Bounds on the charge gap of p-xylylene in the Pariser–Parr–Pople model

The molecule is C₈H₈, with the SMILES C=C1C=CC(=C)C=C1. Its eight carbons, numbered in that order, have one π orbital each, and the eight bonds are 1–2–3–4–5–6, 7–8, 2–8 and 5–7. The Hamiltonian is H = −Σ tᵢⱼhᵢⱼ + U Σ nᵢ↑nᵢ↓ + Σ Vᵢⱼ(nᵢ − 1)(nⱼ − 1), where hᵢⱼ = Σσ (c†ᵢσ cⱼσ + h.c.) hops along a bond. The hopping tᵢⱼ is 2.2 eV on 2–3, 2–8, 4–5 and 5–7, and 2.6 eV on the other bonds, with U = 11.26 eV. The geometry is idealized as flat, with bonds of 1.4 Å, regular rings and radial bonds from the rings. The last sum has each pair of atoms once. At r Å apart, Vᵢⱼ is Ohno's form U/√(1 + (Ur/14.4)²) rounded to 0.01 eV, which at the shortest distances gives 7.59 eV at 1.40 Å, 5.25 eV at 2.425 Å and 4.68 eV at 2.80 Å.

E(N) is the lowest energy of this finite lattice model with N π electrons and any spin. We bound Δ = E(9) + E(7) − 2E(8), the model's ionization energy less its electron affinity.

Bounds are rounded outwards (lower ones down, upper ones up). Differences and percentages come from the printed numbers.

The Hückel levels are ±5.135, ±3.510, ±2.600 and ±0.975 eV, so eight free electrons close a shell below a gap of 1.950 eV. Atom by atom, the frontier orbitals are (0.55, 0.21, −0.28, −0.28, 0.21, 0.55, −0.28, −0.28) at −0.975 eV and (0.55, −0.21, −0.28, 0.28, 0.21, −0.55, 0.28, −0.28) at 0.975 eV. The interaction alone is least for occupations such as 11111110, 11111111 and 21111111, with 7, 8 and 9 electrons. The graph is bipartite, so particle–hole symmetry gives E(9) = E(7) + 11.26 eV.

energy | N = 7 | N = 8 | N = 9 | second difference
free electrons | −23.465 | −24.440 | −23.465 | 1.950
least interaction energy | 0 | 0 | 11.26 | 11.26
best determinant found (upper bounds) | −18.324 | −16.272 | −7.064 | 7.156
Lanczos vector (upper bounds) | −19.204 | −17.567 | −7.944 | 7.986

The Lanczos vectors have spins 1/2, 0 and 1/2. To prove Δ > 0, lower bounds on E(7) and E(9) must add up to more than 2×(−17.567) = −35.134 eV. For each N we minimize ⟨H⟩ over moments for which ⟨A†B⟩ is a positive semidefinite matrix and ⟨A†(Σnᵢ − N)⟩ = 0, averaging over the four permutations of the atoms that preserve H, and verify the dual solution in interval arithmetic. For N = 7 and 9 every multiplet has a member with total Sᶻ = ½, so that is fixed too. Rung 0 draws A and B from 1, cᵢσ, nᵢ, nᵢ↑nᵢ↓, cᵢ↑cᵢ↓ and the spins Sᵢ, and each later rung adds a family, all together with adjoints, spin-rotated images and i ↔ j.

rung | added | most moments | seconds | E(7) ≥ | E(8) ≥ | E(9) ≥ | Δ ≥ | Δ ≤
0 | – | 137 | 0.3 | −24.695 | −24.441 | −13.435 | −2.996 | 21.734
1 | nᵢ↓cᵢ↑ on the 8 atoms | 193 | 0.3 | −22.144 | −20.278 | −10.884 | 2.106 | 13.408
2 | c†c and cc on all 28 pairs (the D, Q and G conditions) | 1001 | 16 | −19.441 | −17.753 | −8.181 | 7.512 | 8.358
3 | Sᶻᵢcⱼ↑ + S⁻ᵢcⱼ↓ on the 8 bonds | 1115 | 16 | −19.438 | −17.746 | −8.178 | 7.518 | 8.344
4 | nᵢcⱼ↑ on the 8 bonds | 1320 | 23 | −19.417 | −17.722 | −8.157 | 7.560 | 8.296
5 | c†ⱼ↓cᵢ↑cᵢ↓ on the 8 bonds | 1596 | 25 | −19.397 | −17.709 | −8.137 | 7.600 | 8.270
6 | Sᶻᵢcₖ↑ + S⁻ᵢcₖ↓ on the 10 pairs i, k two bonds apart | 2053 | 38 | −19.381 | −17.691 | −8.121 | 7.632 | 8.234

Rung 1 is the first to prove Δ > 0. By the last, eight electrons are favoured over both 7 and 9 for every chemical potential between −17.567 + 19.381 = 1.814 and −8.121 + 17.567 = 9.446 eV. From rung 1 on, the interaction provably widens the free gap of 1.950 eV. Rung 2 shows that the determinants' 7.156 eV is too low. The last brackets on the three energies are 0.177, 0.124 and 0.177 eV wide, which makes that on Δ 0.602 eV wide, or 7.5% of the trial states' |Δ|.

Rung 6 gives these bounds when it is told less about the sector.

rung 6 with | E(7) ≥ | E(8) ≥ | E(9) ≥ | Δ ≥ | Δ ≤
no condition on Sᶻ | −19.473 | −17.691 | −8.213 | 7.448 | 8.234
only ⟨Σnᵢ⟩ = N | −19.478 | −17.691 | −8.218 | 7.438 | 8.234

These are some of the last rung's uncertified moments, with the symmetry-averaged trial states' in brackets.

moment | N = 7 | N = 8 | N = 9
⟨n₁⟩ | 0.711 (0.707) | 1.000 (1.000) | 1.288 (1.293)
⟨n₂⟩ | 0.966 (0.970) | 1.000 (1.000) | 1.034 (1.030)
⟨n₃⟩ | 0.911 (0.911) | 1.000 (1.000) | 1.089 (1.089)
Σ⟨nᵢ↑nᵢ↓⟩ | 1.097 (1.159) | 1.409 (1.435) | 2.097 (2.159)